At which order in the interaction does each density-matrix bound fail? Aniline (C₆H₇N), (8e, 8o)

The model geometry is Cs, with these bond lengths in Å: C1–N 1.38; C1–C2, C1–C6 1.40; C2–C3, C5–C6 1.38; C3–C4, C4–C5 1.39; N–H1, N–H2 1.01; C2–H3, C6–H7 1.08; C3–H4, C5–H6 1.08; C4–H5 1.08. Angles: C2–C1–N 121°, C3–C2–C1 120°, C4–C3–C2 120°, H1–N–C1 116°, H3–C2–C1 119°, H4–C3–C2 120°. Dihedrals: C3–C2–C1–N 176°, C4–C3–C2–C1 0°, C2–C1–N–H1 161°, H3–C2–C1–N −3°, H4–C3–C2–C1 180°, H5–C4–C3–C2 180°, C6–C1–N–H1 about 6°. H is the Coulomb Hamiltonian of 8 electrons in the 8 active orbitals of a ¹A′ CASSCF/6-31G solution, with 21 inner orbitals (13 a′, 8 a″) kept full. The orbitals listed are the canonical Hartree–Fock orbitals of this H. This finite model is defined by its integrals in double precision, and its lower bounds say nothing about the continuum.

Orbitals (Cs labels; main atomic weights):
1 (a′): σ(C1–N); N 2p 47%, C1 2p 31%
2 (a′): π(C–C); C3/C5 2p 36%, C2/C6 2p 34%
3 (a″): π(C2–C3, C5–C6); C2/C6 2p 52%, C3/C5 2p 48%
4 (a′): π(C–C); C4 2p 35%, C1 2p 25%, C2/C6 2p 23%
5 (a′): π*(C–N, C–C); C1 2p 33%, C4 2p 30%, C3/C5 2p 19%
6 (a″): π*(C2–C3, C5–C6); C3/C5 2p 52%, C2/C6 2p 48%
7 (a′): π*(C–C); C2/C6 2p 32%, C3/C5 2p 31%, C1 2p 19%
8 (a′): σ*(C1–N); C1 2p 35%, N 2p 29%, C1 2s 19%

The determinant Φ with occupations |22220000⟩ lies at −285.5948 hartree. E is H's lowest singlet eigenvalue, in millihartree (mEh) from there, and −E will be called the correlation energy. Now let F be Φ's Fock operator and H(λ) = F + λ(H − F), with integrals again in double precision. E(λ) is its lowest singlet eigenvalue minus ⟨Φ|H(λ)|Φ⟩. How do the lower bounds on E(λ)/λ² depend on λ?

Energy bounds are rounded outwards (lower ones down, upper ones up). The gaps and percentages that follow come from the printed numbers.

⟨H⟩ is linear in the one- and two-electron density matrices (the moments), so its minimum under conditions that every state obeys is a lower bound, here certified in interval arithmetic. The minimizing moments are called the optimum. With annihilators a, occupations n = a†a and their total N, ⟨B†B⟩ ≥ 0 for any linear combination B of monomials aa (D), a†a† (Q) or a†a (G). For aaa (T1) or a†aa (T2), the three-electron terms cancel in ⟨B†B + BB†⟩ ≥ 0. The moments are spin-invariant, and obey the sum rules ⟨X(N − 8)⟩ = ⟨XS_z⟩ = 0 for X = 1 or a†a.

The orbital energies are −804, −495, −324, −307, 190, 202, 415, 781 mEh. As λ → 0, E/λ² tends to the MP2 energy. In it, moving electrons i,j → a,b gives −c(x² + y² − xy)/Δ, with the repulsion integrals x = (i,a|j,b) and y = (i,b|j,a), the rise Δ in orbital energies, and c = 1, 2 or 4 orderings of the indices. The largest terms are:
1,1 → 8,8: (1,8|1,8) = 179, so −179²/3170 = −10.1
3,4 → 5,6: (3,5|4,6) = −40 and (3,6|4,5) = 13, so −4×(40² + 13² + 40×13)/1023 = −9.0
4,4 → 5,5: (4,5|4,5) = 80, so −80²/994 = −6.4
3,3 → 6,6: (3,6|3,6) = 82, so −82²/1052 = −6.4
2,4 → 5,7: (2,5|4,7) = −46 and (2,7|4,5) = −33, so −4×(46² + 33² − 46×33)/1407 = −4.8
2,3 → 6,7: (2,6|3,7) = 44 and (2,7|3,6) = 36, so −4×(44² + 36² − 44×36)/1436 = −4.6
4,4 → 6,6: (4,6|4,6) = 50, so −50²/1018 = −2.5
From unrounded integrals, all terms add up to −54.63 (uncertified).

Bounds on E/λ², from above by the numerically exact full-CI state Ψ, with each gap as a share of that correlation energy. Pauli caps each spin orbital at one electron, and – was not solved. At λ = 2, the lowest state is no longer one that resembles Φ.
λ | weight of Φ | upper | D+Pauli | DQ | DG | DQG | DQG+T1 | DQG+T1+T2
1/32 | 0.99996 | −55.256 | −62975 (113870%) | −204.3 (270%) | −65.09 (18%) | −62.44 (13%) | −56.219 (1.7%) | –
1/16 | 0.99983 | −55.901 | −31717 (56638%) | −203.4 (264%) | −65.93 (18%) | −63.19 (13%) | −56.859 (1.7%) | –
1/8 | 0.9993 | −57.2518 | −16088 (28000%) | −202.1 (253%) | −67.70 (18%) | −64.80 (13%) | −58.209 (1.7%) | −57.2533 (0.0026%)
1/4 | 0.9969 | −60.2239 | −8273 (13637%) | −201.3 (234%) | −71.62 (19%) | −68.42 (14%) | −61.226 (1.7%) | −60.2315 (0.013%)
1/2 | 0.9839 | −67.6015 | −4366 (6358%) | −206.4 (205%) | −81.44 (20%) | −77.56 (15%) | −68.938 (2.0%) | −67.6553 (0.080%)
1 | 0.869 | −93.681 | −2450 (2515%) | −655 (599%) | −112.95 (21%) | −108.68 (16%) | −97.26 (3.8%) | −94.258 (0.62%)
2 | 0.002 | −230.478 | −1619 (602%) | −1207 (424%) | −236.45 (2.6%) | −235.52 (2.2%) | −231.393 (0.40%) | −230.779 (0.13%)
−1/2 | 0.9925 | −46.5631 | −6557 (13982%) | −268 (476%) | −54.56 (17%) | −53.17 (14%) | −47.938 (3.0%) | −46.5870 (0.051%)
−1 | 0.977 | −40.9255 | −3782 (9141%) | −961 (2248%) | −49.61 (21%) | −47.96 (17%) | −43.03 (5.1%) | −41.0427 (0.29%)
seconds at λ = 1 | – | – | 0.09 | 0.1 | 0.2 | 0.2 | 0.5 | 4.0

If a gap in E goes as λᵖ, then doubling λ multiplies the gap in E/λ² by 2ᵖ⁻².
conditions | λ | p
D+Pauli | 1/32 to 1/16 | 2 + log₂(31661.099/62919.744) = 1.0
DQ | 1/32 to 1/16 | 2 + log₂(147.499/149.044) = 2.0
DG | 1/32 to 1/16 | 2 + log₂(10.029/9.834) = 2.0
DQG | 1/32 to 1/16 | 2 + log₂(7.289/7.184) = 2.0
DQG+T1 | 1/32 to 1/16 | 2 + log₂(0.958/0.963) = 2.0
DQG+T1+T2 | 1/4 to 1/2 | 2 + log₂(0.0538/0.0076) = 4.8
To judge by these couplings: D+Pauli fails already at first order; DQ, DG, DQG and DQG+T1 get the second-order (MP2) term wrong; DQG+T1+T2 has an error that falls much faster than λ².

An eigenvalue is the least value of a condition's mean square over B with coefficients of norm 1. These are uncertified, like the moments below (– if above −10⁻⁵).
λ | 1/8 | 1/4 | 1/2 | 1 | 2 | −1/2 | −1
G at the DQ optimum | −0.0076 | −0.027 | −0.10 | −3.0 | −3.0 | −0.16 | −2.5
T1 at the DQG optimum | −0.00011 | −0.00049 | −0.0025 | −0.015 | −0.16 | −0.00097 | −0.0029
T2 at the DQG optimum | −0.00023 | −0.0010 | −0.0048 | −0.022 | −0.22 | −0.0019 | −0.0047

At λ = 1/4, the DQ optimum violates G, for example on orbitals 5 [π*(C–N, C–C)] and 6 [π*(C2–C3, C5–C6)]. Take B₁ = a†₆↑a₅↓ and B₂ = a†₅↑a₆↓.
rounded mean of | Ψ | DQ
B₁†B₁ = n₅↓(1−n₆↑) = n₅↓ − n₅↓n₆↑ | 0.0011 | 0.0001
B₂†B₂ = (1−n₅↑)n₆↓ = n₆↓ − n₅↑n₆↓ | 0.0011 | 0.0001
B₁†B₂ = a†₅↓a₆↑a†₅↑a₆↓ = −a†₅↑a†₅↓a₆↓a₆↑ | −0.0006 | −0.0031
In the last column the cross term's size exceeds the Cauchy–Schwarz limit √(0.0001×0.0001) = 0.0001. For B = B₁ + B₂, ⟨B†B⟩ = 0.0001 + 0.0001 − 2×0.0031 = −0.0060, against 0.0010 in Ψ.

At λ = 1/4, the DQG optimum violates T1, for example on orbitals 2 [π(C–C)], 5 [π*(C–N, C–C)] and 6 [π*(C2–C3, C5–C6)]. For B = a₆↑a₅↑a₂↑ (braces are anticommutators), {B†, B} = n₂↑n₅↑n₆↑ + (1−n₂↑)(1−n₅↑)(1−n₆↑) = 1 − n₂↑ − n₅↑ − n₆↑ + n₂↑n₅↑ + n₂↑n₆↑ + n₅↑n₆↑ has the mean 0.00033 in Ψ, but −0.00020 in that optimum.

At λ = 1/4, the DQG optimum violates T2, for example on orbitals 3 [π(C2–C3, C5–C6)], 5 [π*(C–N, C–C)] and 7 [π*(C–C)]. For B = a†₅↓a₇↑a₃↑, {B†, B} = n₃↑(1−n₅↓)n₇↑ + (1−n₃↑)n₅↓(1−n₇↑) = n₅↓ − n₃↑n₅↓ + n₃↑n₇↑ − n₅↓n₇↑ has the mean 0.0003 in Ψ, but −0.0003 in that optimum.

At λ = 2, the DQ optimum violates G, for example on orbitals 2, 4 [π(C–C)] and 6 [π*(C2–C3, C5–C6)]. Take B₁ = a†₂↑a₆↑ and B₂ = a†₄↑a₆↑.
rounded mean of | Ψ | DQ
B₁†B₁ = (1−n₂↑)n₆↑ = n₆↑ − n₂↑n₆↑ | 0.223 | −0.035
B₂†B₂ = (1−n₄↑)n₆↑ = n₆↑ − n₄↑n₆↑ | 0.362 | −0.139
B₁†B₂ = −n₆↑a†₄↑a₂↑ | 0.003 | 0.584
The last column's −0.139 for B₂ is already impossible, and the cross term makes it worse. For B = B₁ − B₂, ⟨B†B⟩ = −0.035 − 0.139 − 2×0.584 = −1.342, against 0.579 in Ψ.

At λ = −1, the DG optimum violates Q, for example on orbitals 3 [π(C2–C3, C5–C6)], 4 [π(C–C)], 5 [π*(C–N, C–C)] and 6 [π*(C2–C3, C5–C6)]. Take B₁ = a†₆↑a†₆↓, B₂ = a†₅↑a†₅↓, B₃ = a†₄↑a†₄↓ and B₄ = a†₃↑a†₃↓.
rounded mean of | Ψ | DG
B₁†B₁ = (1−n₆↑)(1−n₆↓) = 1 − n₆↑ − n₆↓ + n₆↑n₆↓ | 0.9876 | 0.9861
B₂†B₂ = (1−n₅↑)(1−n₅↓) = 1 − n₅↑ − n₅↓ + n₅↑n₅↓ | 0.9874 | 0.9853
B₃†B₃ = (1−n₄↑)(1−n₄↓) = 1 − n₄↑ − n₄↓ + n₄↑n₄↓ | 0.0062 | 0.0058
B₄†B₄ = (1−n₃↑)(1−n₃↓) = 1 − n₃↑ − n₃↓ + n₃↑n₃↓ | 0.0051 | 0.0046
B₁†B₂ = a₆↓a₆↑a†₅↑a†₅↓ = a†₅↑a†₅↓a₆↓a₆↑ | 0.0054 | 0.0062
B₁†B₃ = a₆↓a₆↑a†₄↑a†₄↓ = a†₄↑a†₄↓a₆↓a₆↑ | 0.0436 | 0.0531
B₁†B₄ = a₆↓a₆↑a†₃↑a†₃↓ = a†₃↑a†₃↓a₆↓a₆↑ | 0.0545 | 0.0572
B₂†B₃ = a₅↓a₅↑a†₄↑a†₄↓ = a†₄↑a†₄↓a₅↓a₅↑ | 0.0571 | 0.0571
B₂†B₄ = a₅↓a₅↑a†₃↑a†₃↓ = a†₃↑a†₃↓a₅↓a₅↑ | 0.0377 | 0.0476
B₃†B₄ = a₄↓a₄↑a†₃↑a†₃↓ = a†₃↑a†₃↓a₄↓a₄↑ | 0.0053 | 0.0026
For B = B₁ + B₂ − 7B₃ − 8B₄, the last column gives ⟨B†B⟩ = 0.9861 + 0.9853 + 49×0.0058 + 64×0.0046 + 2×0.0062 − 14×0.0531 − 16×0.0572 − 14×0.0571 − 16×0.0476 + 112×0.0026 = −0.3660, against 0.3246 in Ψ.

The DQ gap is 29 times the DG gap with repulsion (λ = 1), and 106 times it with attraction (λ = −1).